Three spinless fermions in a tilted box with a barrier, in one dimension

Three spinless fermions (ħ = m = 1) move in the continuum between hard walls at x = ±4, in the potential v(x) = 0.2x + χ[−0.5, 0.5], where χ is 1 on its interval and 0 elsewhere. They have the Rydberg-dressed repulsion w(r) = 1/[1 + r⁶]. E is the lowest level, and E′ the second level.

Bounds, including those on one-particle levels, are rounded outwards (lower ones down, upper ones up). Tabulated gaps come from the printed numbers.

The lowest one-particle levels are:
orbital | free wavenumber | energy to first order in v | certified at least
1 | (1/8)π | 0.077 + 0.247 | −0.128
2 | (1/4)π | 0.308 + 0.012 | 0.552
3 | (3/8)π | 0.694 + 0.223 | 0.786
4 | (1/2)π | 1.234 + 0.045 | 1.438
5 | (5/8)π | 1.928 + 0.184 | 2.091
6 | (3/4)π | 2.776 + 0.087 | 2.919
Dropping w gives E ≥ −0.128 + 0.552 + 0.786 = 1.210.

A preliminary trial state gives E ≤ 1.44. Bazley's inequality w ≥ P[P(w + c)⁻¹P]⁻¹P − c holds for any projection P and shift c > 0. If P keeps the orbital products with energy under the cutoff 1.44 + 3c, all others stay at or above 1.44, and a finite matrix gives the bound. Projected singly, the pairs in the orbitals (1,2,3), even or odd under exchange, would trade means for harmonic means:
pair | number | ⟨w⟩ | 1/⟨1/(w + 0.2)⟩ − 0.2
(1,2) odd | 1 | 0.148 − 0.083 ≈ 0.065 | 0.024
(1,3) odd | 1 | 0.306 − 0.165 ≈ 0.141 | 0.055
(2,3) odd | 1 | 0.262 − 0.216 ≈ 0.046 | 0.018
First order is about 1.210 + 0.065 + 0.141 + 0.046 ≈ 1.462. The cutoff 2.04 keeps two states and gives 1.323. The best trial state's main configurations in the first eight orbitals have these uncertified weights.
orbitals | energy | in that matrix's lowest state | in the best trial state
(1,2,3) | −0.128 + 0.552 + 0.786 = 1.210 | 0.9983 | 0.9840
(1,2,4) | −0.128 + 0.552 + 1.438 = 1.862 | 0.0017 | 0.0063
(2,3,5) | 0.552 + 0.786 + 2.091 = 3.429 | left out | 0.0031
(1,3,4) | −0.128 + 0.786 + 1.438 = 2.096 | left out | 0.0016
(2,3,4) | 0.552 + 0.786 + 1.438 = 2.776 | left out | 0.0016
(1,4,5) | −0.128 + 1.438 + 2.091 = 3.401 | left out | 0.0007
(2,3,6) | 0.552 + 0.786 + 2.919 = 4.257 | left out | 0.0007
all others | – | under 0.0005 | 0.0020

Rayleigh–Ritz gives upper bounds, and gaps are relative to w's effect, 0.222.
c | cutoff | states | lower | upper | gap | time
0.2 | 2.04 | 2 | 1.32 | 1.46 | 63% | 40 ms
0.5 | 2.94 | 6 | 1.370 | 1.454 | 38% | 40 ms
1 | 4.44 | 15 | 1.410 | 1.440 | 14% | 40 ms
2 | 7.44 | 40 | 1.4275 | 1.4344 | 3.1% | 40 ms
5 | 16.44 | 174 | 1.43222 | 1.43253 | 0.14% | 70 ms
10 | 31.44 | 529 | 1.432400 | 1.432499 | 0.045% | 0.16 s
20 | 61.44 | 1591 | 1.432454 | 1.432478 | 0.011% | 1.8 s
So 1.432454 ≤ E ≤ 1.432478. Even without w, the enclosures of the orbital energies would leave a gap of 2.0×10⁻⁵. The trial state has ⟨Σw⟩ ≈ 0.194 and largest natural occupations 0.999, 0.998, 0.998, 0.002.

The same method encloses the other states.
state | bound without w | main orbitals and weight | lower | upper | minus E
second level | 1.862 | (1,2,4), 96% | 2.089374 | 2.089407 | [0.656896, 0.656953]
third level | 2.096 | (1,3,4), 96% | 2.393138 | 2.393168 | [0.960660, 0.960714]

Other repulsions give:
w | E | E′ − E
0.1/[1 + r⁶] | [1.23626, 1.23629] | [0.65257, 0.65263]
0.25/[1 + r⁶] | [1.27222, 1.27226] | [0.65381, 0.65390]
0.5/[1 + r⁶] | [1.32909, 1.32914] | [0.65519, 0.65530]
1.5/[1 + r⁶] | [1.52364, 1.52381] | [0.65821, 0.65857]